A two-dimensional donor with Rashba and Dresselhaus couplings, in an in-plane Zeeman field

In effective atomic units, H = ½p² + 1.25σ_xp_y − 1.75σ_yp_x − 0.25σ_x − 1/r, with Pauli matrices σ. The Rashba and Dresselhaus constants are 1.5 and −0.25, with x along [110]. Enclose E, the lowest level with even parity under x → −x combined with σ_x, in the 2D continuum.

Bounds, including intermediate ones, are rounded outwards (lower ones down, upper ones up). Gaps and percentages come from the printed numbers.

Without the attraction, H₀ has the lowest band ½p² − √((1.25p_y − 0.25)² + (1.75p_x)²). At its minimum the spin makes an angle with the field whose cosine is 1/6, and the energy is E₀ = −1.75²/2 − 0.25²/3 = −149/96. Below, a label (m, spin) stands for its normalized projection on the mirror sector, so that m = 0 with ↑ has the spinor (|↑⟩ + |↓⟩)/√2.

Absorbing the coupling into a matrix gauge field costs at most (1.5625 + 3.0625)/2, so the diamagnetic inequality gives E ≥ −2 − 2.3125 − 0.25 = −4.5625. Giving 0.265p² to the attraction puts its lowest level in this sector, n = 1/2, at −2/0.53. Then the band of H₀ − 0.265p² starts at −1.75²/0.94 − 0.47·0.25²/3 ≥ −3.268. Together, E ≥ −7.042. From above, the trial function e^(−λr) with n, m, spin = 1/2, 0, ↑ has ⟨H⟩ = 0.5λ² − 2λ − 0.25, and λ = 2 gives E ≤ −2.25.

To prove E ≥ ε, show that H − ε has no negative eigenvalue. For a share t of the kinetic energy, write H − ε = [t(p² + λ²)/2 − 1/r] + W. The bracket is diagonal in the Sturmians, which are Coulomb functions with the common exponent λ and ⟨1/r⟩ = 1. Its entries are tλn − 1, with n = radial nodes + |m| + ½, so only the first few are negative. If W ≥ 0, then W ≥ WP(PWP)⁻¹PW for any projector P (Aronszajn), and with P on a few Sturmians that leaves a finite matrix. For one function φ, with w = ⟨s, Wφ⟩ on each Sturmian s, the determinant changes sign, so that one negative eigenvalue is lifted, if ⟨φ, Wφ⟩ + Σw²/(tλn − 1) < 0. Sturmians left out of a table have w = 0.

Take t = 0.44, λ = 3 and ε = −4.73. Then the band of H₀ − 0.22p² starts at −1.75²/1.12 − 0.56·0.25²/3 ≥ −2.74605. That is at least ε + tλ²/2 = −2.75, so W ≥ 0. For the single Sturmian φ with n, m, spin = 1/2, 0, ↑,
  Wφ = [0.84/r + 0.23 + 1.25σ_xp_y − 1.75σ_yp_x − 0.25σ_x]φ.
The table has each operator's element between s and φ at λ = 1. By scaling, w is their sum with the weights 0.23/3 ≈ 0.076667, 1.25, −1.75 and −0.25/3 ≈ −0.083333, plus 0.84 for s = φ.
s (n, m, spin) | overlap | σ_xp_y | σ_yp_x | σ_x | w | tλn − 1 | w²/(tλn − 1)
1/2, 0, ↑ | 1/2 | 0 | 0 | 1/2 | 0.8367 | −0.34 | −2.059
3/2, 0, ↑ | −1/2 | 0 | 0 | −1/2 | 0.003333 | 0.98 | 1.1e-5
3/2, 1, ↑ | 0 | √2/4 | √2/4 | 0 | −0.1768 | 0.98 | 0.03190
3/2, 1, ↓ | 0 | √2/4 | −√2/4 | 0 | 1.061 | 0.98 | 1.149
The last column and ⟨φ, Wφ⟩ = 0.8367 add up to −0.041 < 0. That lifts the bracket's only negative entry, so E ≥ −4.73.

A mixture φ = Σ c·s does better, at t = 0.37, λ = 3 and ε = −4.28. Then the band of H₀ − 0.185p² starts at −1.75²/1.26 − 0.63·0.25²/3 ≥ −2.44369. That covers ε + tλ²/2 = −2.615. With ⟨X⟩ for ⟨s, Xφ⟩ at λ = 3,
  w = ⟨s, Wφ⟩ = 1.89·n·c − 0.22⟨1⟩ + 1.25⟨σ_xp_y⟩ − 1.75⟨σ_yp_x⟩ − 0.25⟨σ_x⟩.
s (n, m, spin) | c | ⟨1⟩ | ⟨σ_xp_y⟩ | ⟨σ_yp_x⟩ | ⟨σ_x⟩ | w | tλn − 1 | w²/(tλn − 1)
1/2, 0, ↑ | 4 | 0.66667 | −0.35355 | 0.35355 | 0.66667 | 2.4060 | −0.445 | −13.009
3/2, 0, ↑ | 0 | −0.66667 | 0 | 0 | −0.66667 | 0.31333 | 0.665 | 0.14763
3/2, 1, ↑ | 0 | 0 | 1.4142 | 1.4142 | −0.50000 | −0.58210 | 0.665 | 0.50953
3/2, 1, ↓ | −1 | −0.50000 | 1.4142 | −1.4142 | 0 | 1.5176 | 0.665 | 3.4633
5/2, 0, ↑ | 0 | 0 | 0.35355 | −0.35355 | 0 | 1.0607 | 1.775 | 0.63385
5/2, 1, ↑ | 0 | 0 | 0 | 0 | 0.288675 | −0.072169 | 1.775 | 0.00293
5/2, 1, ↓ | 0 | 0.288675 | 0 | 0 | 0 | −0.063509 | 1.775 | 0.00227
5/2, 2, ↑ | 0 | 0 | −0.86603 | −0.86603 | 0 | 0.43302 | 1.775 | 0.10564
Here Σ cw = 8.106 and the last column sums to −8.144. Their total is negative, so E ≥ −4.28.

Now P takes all Sturmians with n ≤ N. The upper bound is Rayleigh–Ritz's in the same shells, with its own λ, and both are checked in interval arithmetic.
N | functions | λ | t | lower | upper | gap/binding | seconds, given λ
1/2 | 1 | 3 | 0.44 | −4.73 | −2.2 | 1.0 | 0.009
3/2 | 4 | 2.9 | 0.39 | −4.176 | −3.92 | 0.10 | 0.009
5/2 | 9 | 2.9 | 0.38 | −4.092 | −4.051 | 0.016 | 0.009
9/2 | 25 | 2.9 | 0.379 | −4.07811 | −4.07746 | 2.6e-4 | 0.01
13/2 | 49 | 2.9 | 0.379 | −4.0779022 | −4.0778926 | 3.8e-6 | 0.02
19/2 | 100 | 2.9 | 0.37 | −4.077899231 | −4.077899213 | 7.1e-9 | 0.02
The binding energy obeys 2.525815879 ≤ E₀ − E ≤ 2.525815898, and relative gaps use its lower end. The earlier lower bounds fall short of the best upper one by 19% (diamagnetic inequality), 117% (shared kinetic energy), 26% (one-function projection) and 8.0% (mixture).

Perturbation theory from −2 adds −0.25 at first order, and −2.3125 (|m| = 1) at second order. Its total, −4.563, is below the best lower bound by 19% of the binding energy.

Keeping only the lowest angular momenta, at N = 9/2 and the same λ, with t searched afresh:
max abs(m) | its weight in ψ at N = 19/2 (uncertified) | lower | upper
0 | 0.7217 | −4.71 | −2.2
1 | 0.2676 | −4.107 | −4.038
2 | 0.0090 | −4.0810 | −4.0694
3 | 0.0017 | −4.07819 | −4.07731

The best Ritz function's moments (uncertified), with the first trial's in brackets, are ⟨1/r⟩ ≈ 4.45 (4.00), ⟨r⟩ ≈ 0.433 (0.500), ⟨σ_xp_y⟩ ≈ −0.771 (0), ⟨σ_yp_x⟩ ≈ 1.39 (0) and ⟨σ_x⟩ ≈ 0.630 (1.00).

Varying a factor on the coupling:
factor | E₀ | binding at least | at most
0.3 | −41/128 | 2.1128 | 2.1129
0.7 | −0.7928 | 2.3952 | 2.3954
1 | −149/96 | 2.5258 | 2.5259
1.4 | −3.012 | 2.6482 | 2.6483

The sector's lowest level of H + gσ_x is concave in g, and its slope is the mean ⟨σ_x⟩. So the chords between lower bounds at ±g and E ≤ −4.077899213 enclose that mean.
g | lower at g | lower at −g | mean ≥ | ≤
0.07 | −4.034371091 | −4.122571551 | 0.621 | 0.639
0.007 | −4.073493874 | −4.082316025 | 0.6293 | 0.6310
0.0008 | −4.077395181 | −4.078403430 | 0.63004 | 0.63028